Contact forces on a line: energy bounds for AAABBB with masses 1 : 4

Particles on a continuous line, at zero total momentum, have H = Σpᵢ²/2mᵢ − Σgᵢⱼ δ(xᵢ − xⱼ), with ħ = 1, masses m_A = 1 and m_B = 4, and couplings g_AA = 1, g_AB = 1 and g_BB = 0. Like particles are bosons. Bound the bottom E of the spectrum of AAABBB, and test its stability.

Bounds given as decimals are rounded outwards (lower ones down, upper ones up), and decimal values of ε down. Percentages come from the printed numbers.

Pairs. If the kinetic energy is shared out as Σaᵢⱼpᵢⱼ², with pᵢⱼ conjugate to xᵢ − xⱼ, each attractive pair contributes at least −g²/4a. With μ the reduced mass, the naive a = 1/(10μ) drops the pairs' overall motion, and Hall and Post's a = (mᵢ + mⱼ)/(2μΣm) does not. Their optimized version also mixes spectators' momenta into each pᵢⱼ (particles are numbered alphabetically). Percentages are gaps to the best upper bound, relative to its size.
The attractive pairs AA and AB get a = (1/5, 1/8) and E ≥ 3 × (−5/4) + 9 × (−2) = −87/4 (135%), or a = (2/15, 5/24) and E ≥ 3 × (−15/8) + 9 × (−6/5) = −657/40 (77%). With p₁₂ = (p₁ − p₂)/2 and p₁₄ = (p₁ − p₄)/2 − (13/102)(p₂ + p₃) − (3/34)(p₅ + p₆), the shares can be a = (0.28036, 0.24530), rounded down, and E ≥ −11.848 (28%).

Orderings. Cut space into the orderings of the particles, and split each contact's g into shares y and y′ for the two orderings that meet there. In one ordering, give the particles numbers u that step up by y from left to right. Completing the squares |∂ᵢΨ + 2mᵢuᵢΨ|², with Σmu shifted to 0, absorbs those shares and leaves the energy ε = −2[Σmu² − (Σmu)²/Σm], so E ≥ min ε. One choice is y = g/2. Another is Barta's, 2mᵢuᵢ = −∂ᵢ ln ψ for ψ = exp(−Σκᵢⱼ|xᵢ − xⱼ|) with κ = μg, and then ε is ψ's local energy. Mirror images are counted together.
Here κ = 1/2 (AA), 4/5 (AB) and 0 (BB).
ordering | ε for y = g/2 | 2mu from ψ | its ε
AAABBB | −29/5 | −17/5, −12/5, −7/5, 12/5, 12/5, 12/5 | −59/5
AABABB | −187/15 | −17/5, −12/5, 4/5, 1/5, 12/5, 12/5 | −51/5
AABBAB | −49/5 | −17/5, −12/5, 4/5, 4/5, 9/5, 12/5 | −279/25
AABBBA | −43/15 | −17/5, −12/5, 4/5, 4/5, 4/5, 17/5 | −367/25
ABAABB | −247/15 | −17/5, −4/5, −4/5, 1/5, 12/5, 12/5 | −191/25
ABABAB | −106/5 | −17/5, −4/5, −4/5, 4/5, 9/5, 12/5 | −43/5
ABABBA | −142/15 | −17/5, −4/5, −4/5, 4/5, 4/5, 17/5 | −303/25
ABBAAB | −217/15 | −17/5, −4/5, −4/5, 4/5, 9/5, 12/5 | −43/5
BAAABB | −343/15 | −12/5, −9/5, −4/5, 1/5, 12/5, 12/5 | −103/25
BAABAB | −139/5 | −12/5, −9/5, −4/5, 4/5, 9/5, 12/5 | −127/25
Halving is limited by BAABAB, where u = (0, 1/2, 1, 3/2, 2, 5/2) and E ≥ −2[157/4 − (39/2)²/15] = −139/5 (200%). Barta's choice is limited by AABBBA, and gives E ≥ −367/25 (58%).

Best shares. Maximizing min ε, with y + y′ ≥ g at each contact, is a convex problem, whose solution is rounded here. The last column compares its multipliers with the orderings' probabilities in the best one-term trial state, each rounded so that they add up to 1.
ordering | y | ε | probability
AAABBB | 0.5, 0.5, 0.84, 0, 0 | −9.619 | 0.094 / 0.079
AABABB | 0.5, 0.99, 0.16, 0.3, 0 | −9.591 | 0.100 / 0.091
AABBAB | 0.5, 1.02, 0, 0.7, −0.22 | −9.524 | 0.112 / 0.104
AABBBA | 0.5, 1.04, 0, 0, 1.22 | −9.637 | 0.165 / 0.128
ABAABB | 1.16, 0.01, 0.5, 0.33, 0 | −9.573 | 0.083 / 0.093
ABABAB | 1.18, −0.02, 0.46, 0.67, −0.21 | −9.576 | 0.098 / 0.106
ABABBA | 1.18, −0.04, 0.5, 0, 1.21 | −9.478 | 0.153 / 0.131
ABBAAB | 1.2, 0, 0.54, 0.5, −0.18 | −9.598 | 0.093 / 0.106
BAAABB | −0.16, 0.5, 0.5, 0.35, 0 | −9.539 | 0.046 / 0.076
BAABAB | −0.18, 0.5, 0.5, 0.65, −0.2 | −9.621 | 0.056 / 0.086
So E ≥ −9.637, and with six decimals in y, E ≥ −9.573 (3.3%, 0.1 s).

Upper bounds. The state exp(−Σ c × gap between neighbours) is continuous if each rate c depends only on the two groups that the gap separates, and an ordering then has weight Π1/c, as does its mirror image.
Barta's ψ has c = 17/5 (A|AABBB), 12/5 (B|AAABB), 29/5 (AA|ABBB), 21/5 (AB|AABB), 24/5 (BB|AAAB), 36/5 (AAA|BBB) and 5 (AAB|ABB), and the weighted mean of its ε gives E ≤ −8.423. Rates (3, 3.7, 5.3, 5.2, 5.9, 6.8, 5.9) give −9.185, and a sum of six such terms gives −9.269 (4.7 s).

Result. The same method bounds the fragments, whose energies are the break-up thresholds. For the whole cluster, −9.573 ≤ E ≤ −9.269. The thresholds obey E(AAABB) ≥ −6.172, E(AABBB) ≥ −4.841, E(AABB) + E(AB) ≥ −3.377 and E(AAAB) + E(BB) ≥ −3.260, and the rest are no lower than the last, so AAABBB is stable by at least 3.0.